Quantum Max Cut on a graph with 7 vertices and 13 edges

On 7 qubits, hᵢⱼ = (1 − SWAPᵢⱼ)/2 projects on a singlet. Bound the top eigenvalue λ of Σ hᵢⱼ over the 13 edges 1–2, 1–3, 1–5, 2–3, 2–6, 2–7, 3–4, 3–6, 4–5, 4–6, 5–6, 5–7, 6–7.

Bounds are rounded outwards (lower ones down, upper ones up). Percentages come from the printed bounds, and the share of λ that the matching achieves is rounded down.

Any state's score bounds λ from below. A maximum cut, {1,4,6,7} | {2,3,5}, misses 2–3, 4–6, 6–7, and scores 10/2 as a product state. Singlets on the matching 2–7, 3–4, 5–6 leave 1/4 on the other edges, and score 3 + 10/4 = 5.5.

From above, a star of d edges has Σh ≤ (d+1)/2, so the positive parts of 2⟨h⟩ − 1 form a fractional matching. Its dual, yᵢ + yⱼ ≥ 1 with y = 1/2 on every vertex, gives λ ≤ (13 + 3.5)/2 = 8.25.

Squares of Hermitian operators are nonnegative, and expand by h² = h and {hᵢⱼ, hᵢₖ} = (hᵢⱼ + hᵢₖ − hⱼₖ)/2. Images are under (2 3)(4 7).
  (4 − 2(h₁₂ + h₂₆ + h₂₇) − h₂₃)² = 16 − 7(h₁₂ + h₂₆ + h₂₇) − 4h₂₃ − (h₁₃ + h₃₆ + h₃₇) − 2(h₁₆ + h₁₇ + h₆₇), weight 5, 2 images
  (5 − 2(h₁₂ + h₂₆) − h₂₃ − 3h₂₇)² = 25 − 10(h₁₂ + h₂₆) − 5.5h₂₃ − 13.5h₂₇ − (h₁₃ + h₃₆) − 2h₁₆ − 3(h₁₇ + h₆₇) − 1.5h₃₇, weight 2, 2 images
  (5 − 2(h₁₅ + h₄₅ + h₅₆ + h₅₇))² = 25 − 10(h₁₅ + h₄₅ + h₅₆ + h₅₇) − 2(h₁₄ + h₁₆ + h₁₇ + h₄₆ + h₄₇ + h₆₇), weight 23
  (3 − 2(h₁₂ + h₁₃ + h₂₃))² = 9 − 6(h₁₂ + h₁₃ + h₂₃), weight 28
  (3 − 2(h₂₆ + h₂₇ + h₆₇))² = 9 − 6(h₂₆ + h₂₇ + h₆₇), weight 28, 2 images
The weighted sum is ≥ 0, with constant 2×5×16 + 2×2×25 + 23×25 + 28×9 + 2×28×9 = 1591. Dropping non-edges, each coefficient of −h should reach 230:
  1–2, 1–3: 5×7 + 5×1 + 2×10 + 2×1 + 28×6 = 230
  1–5: 23×10 = 230
  2–3: 2×5×4 + 2×2×5.5 + 28×6 = 230
  2–6, 3–6: 5×7 + 5×1 + 2×10 + 2×1 + 28×6 = 230
  2–7, 3–4: 5×7 + 2×13.5 + 28×6 = 230
  4–5, 5–7: 23×10 = 230
  4–6, 6–7: 5×2 + 2×3 + 23×2 + 28×6 = 230
  5–6: 23×10 = 230
So λ ≤ 1591/230 < 6.9174.

Diagonalization certifies 6.54698 ≤ λ ≤ 6.54699. Measured from the lower end, the stars are 26% off and these squares 5.7%. At level k of a hierarchy, a semidefinite program finds the best sum of squares of degree-k polynomials in Paulis or swaps:
  Pauli level 1 (13 moments): λ ≤ 8.5803, 31% off
  swap level 1 (70 moments): λ ≤ 6.6240, 1.2% off
  Pauli level 2 (70 moments): λ ≤ 6.5879, 0.63% off
  swap level 2 (127 moments, 0.6 s): λ ≤ 6.54699, <0.001% off

Uncertified ⟨h⟩ at swap level 1 (in brackets, the top eigenstate), for one edge of each symmetry class: 0.62 (0.60) on 1–2, 0.65 (0.61) on 1–5, 0.18 (0.12) on 2–3, 0.55 (0.63) on 2–6, 0.65 (0.71) on 2–7, 0.58 (0.59) on 4–5, 0.26 (0.06) on 4–6, 0.48 (0.62) on 5–6. The relaxation puts 7.672 on the 21 pairs within {1…7}, where a total spin ≥ 1/2 allows (7 − 1)(7 + 3)/8 = 7.5. That constraint alone gives 6.5775, closing 60% of the gap.

Total spin 7/2 scores 0. For each lower total spin S, the top eigenvalue, and its bound from swap level 1 with ⟨hS²⟩ = S(S+1)⟨h⟩ imposed:
  S = 5/2, irrep [6,1], dimension 7 − 1 = 6: x/2 ≈ 3.207, where x² − 10x + 23 = 0; bound 3.208
  S = 3/2, irrep [5,2], dimension 21 − 7 = 14: 5.330; bound 5.357
  S = 1/2, irrep [4,3], dimension 35 − 21 = 14: 6.547; bound 6.570
Only S = 1/2 has a bound reaching λ.

By the printed squares alone, the matching achieves 5.5/6.9174 ≥ 79.5% of λ.